A relativistic kinetic energy with a cubic potential in three dimensions

(a) A particle in three dimensions has H = √(p² + M²) + V with M = 0 and V = 2r³ − 4r² − 2r (ħ = c = 1). Enclose its lowest energy E₀ with angular momentum ℓ = 2.
(b) As in (a), with V = 4r³ − 4r² − 2r.
(c) As in (a), with V = 9r³ − 4r² − 2r.

Bounds are rounded outwards (lower ones down, upper ones up), and Kato's constant is rounded down. Gaps and percentages come from the rounded numbers as printed.

(a) Writing ψ = r²Yf(r), with Y a spherical harmonic, makes f a radial function in 7 dimensions, on which |p| acts as it does there. As e^(−t|p|) preserves positivity, Barta's |p| ≥ (|p|φ)/φ holds for φ > 0. On the Poisson kernel b(b² + r²)^(−4), and on its integral over b, |p| acts as −∂/∂b.

Kato's inequality has the constant 8/π > 5/2 here, so |p| ≥ (5/2)/r. With U = V + (5/2)/r,
  r(U + 15/4) = 2r⁴ − 4r³ − 2r² + 15r/4 + 5/2 = r(r − 13/8)²(2r + 5/2) + (27/32)(r − 365/216)² + 5015/55296 ≥ 0
so E₀ ≥ −15/4 = −3.75.

φ = (4 + r²)^(−3) gives |p| ≥ 12/(4 + r²). With U = V + 12/(4 + r²),
  (r² + 4)(U + 86/25) = 2r⁵ − 4r⁴ + 6r³ − 314r²/25 − 8r + 644/25 = (r − 8/5)²(2r³ + 12r²/5 + 214r/25 + 86/125) + 8(r − 433/250)² + 2/15625 ≥ 0
so E₀ ≥ −86/25 = −3.44.

φ = (4 + r²)^(−4) gives |p| ≥ (14 − r²/2)/(4 + r²). With U = V + (14 − r²/2)/(4 + r²),
  (r² + 4)(U + 10/3) = 2r⁵ − 4r⁴ + 6r³ − 79r²/6 − 8r + 82/3 = (r − 5/3)²(2r³ + 8r²/3 + 28r/3 + 394/87) + (9409/1566)(r − 152/97)² ≥ 0
so E₀ ≥ −10/3 > −3.34.

Upper bound. The state f = e^(−a²r²/2) has ⟨H⟩ = 16a/(5√π) + 128/(5√π·a³) − 14/a² − 32/(5√π·a). That is least near a = 1.22, and a = 5/4 gives E₀ ≤ 4/√π + 8192/(625√π) − 224/25 − 128/(25√π) < −2.19.

So −3.34 ≤ E₀ ≤ −2.19, a gap of 42% of the height above M + min V (2.75). Numerically (uncertified) E₀ ≈ −2.516. On the same scale the lower bounds −3.75, −3.44 and −3.34 miss it by 45%, 34% and 30%, and the upper by 12%.

(b) Kato's inequality has the constant 8/π > 5/2 here, so |p| ≥ (5/2)/r. With U = V + (5/2)/r,
  r(U − 2/5) = 4r⁴ − 4r³ − 2r² − 2r/5 + 5/2 = 4(r² − r/2 − 1/2)² + (r − 6/5)² + 3/50 ≥ 0
so E₀ ≥ 2/5 = 0.4.

φ = (25/16 + r²)^(−3) gives |p| ≥ (15/2)/(25/16 + r²). With U = V + (15/2)/(25/16 + r²),
  (16r² + 25)(U − 7/8) = 64r⁵ − 64r⁴ + 68r³ − 114r² − 50r + 785/8 = r(r − 1)²(64r² + 64r + 132) + 86(r − 91/86)² + 631/344 ≥ 0
so E₀ ≥ 7/8 > 0.87.

φ = (9/4 + r²)^(−4) gives |p| ≥ (21/2 − 2r²/3)/(9/4 + r²). With U = V + (21/2 − 2r²/3)/(9/4 + r²),
  (4r² + 9)(U − 1) = 16r⁵ − 16r⁴ + 28r³ − 128r²/3 − 18r + 33 = (r − 1)²(16r³ + 16r² + 44r + 21) + (25/3)(r − 6/5)² ≥ 0
so E₀ ≥ 1.

Upper bound. The state f = e^(−a²r²/2) has ⟨H⟩ = 16a/(5√π) + 256/(5√π·a³) − 14/a² − 32/(5√π·a). That is least near a = 1.87, and a = 9/5 gives E₀ ≤ 144/(25√π) + 6400/(729√π) − 350/81 − 32/(9√π) < 1.88.

So 1.00 ≤ E₀ ≤ 1.88, a gap of 22% of the height above M + min V (3.92). Numerically (uncertified) E₀ ≈ 1.787. On the same scale the lower bounds 0.40, 0.87 and 1.00 miss it by 35%, 23% and 20%, and the upper by 2.4%.

(c) Kato's inequality has the constant 8/π > 5/2 here, so |p| ≥ (5/2)/r. With U = V + (5/2)/r,
  r(U − 13/4) = 9r⁴ − 4r³ − 2r² − 13r/4 + 5/2 = r(r − 2/3)²(9r + 8) + (14/3)(r − 35/48)² + 65/3456 ≥ 0
so E₀ ≥ 13/4 = 3.25.

φ = (25/36 + r²)^(−3) gives |p| ≥ 5/(25/36 + r²). With U = V + 5/(25/36 + r²),
  (36r² + 25)(U − 31/8) = 324r⁵ − 144r⁴ + 153r³ − 479r²/2 − 50r + 665/8 = (r − 2/3)²(324r³ + 288r² + 393r + 249/2) + 32(r − 11/12)² + 65/72 ≥ 0
so E₀ ≥ 31/8 > 3.87.

φ = (1 + r²)^(−4) gives |p| ≥ (7 − r²)/(1 + r²). With U = V + (7 − r²)/(1 + r²),
  (r² + 1)(U − 65/16) = 9r⁵ − 4r⁴ + 7r³ − 145r²/16 − 2r + 47/16 = (r − 2/3)²(9r³ + 8r² + 41r/3 + 173/48) + 2(r − 353/432)² + 23/93312 ≥ 0
so E₀ ≥ 65/16 > 4.06.

Upper bound. The state f = e^(−a²r²/2) has ⟨H⟩ = 16a/(5√π) + 576/(5√π·a³) − 14/a² − 32/(5√π·a). That is least near a = 2.68, and a = 8/3 gives E₀ ≤ 128/(15√π) + 243/(40√π) − 63/32 − 12/(5√π) < 4.92.

So 4.06 ≤ E₀ ≤ 4.92, a gap of 15% of the height above M + min V (5.79). Numerically (uncertified) E₀ ≈ 4.898. On the same scale the lower bounds 3.25, 3.87 and 4.06 miss it by 28%, 18% and 14%, and the upper by 0.38%.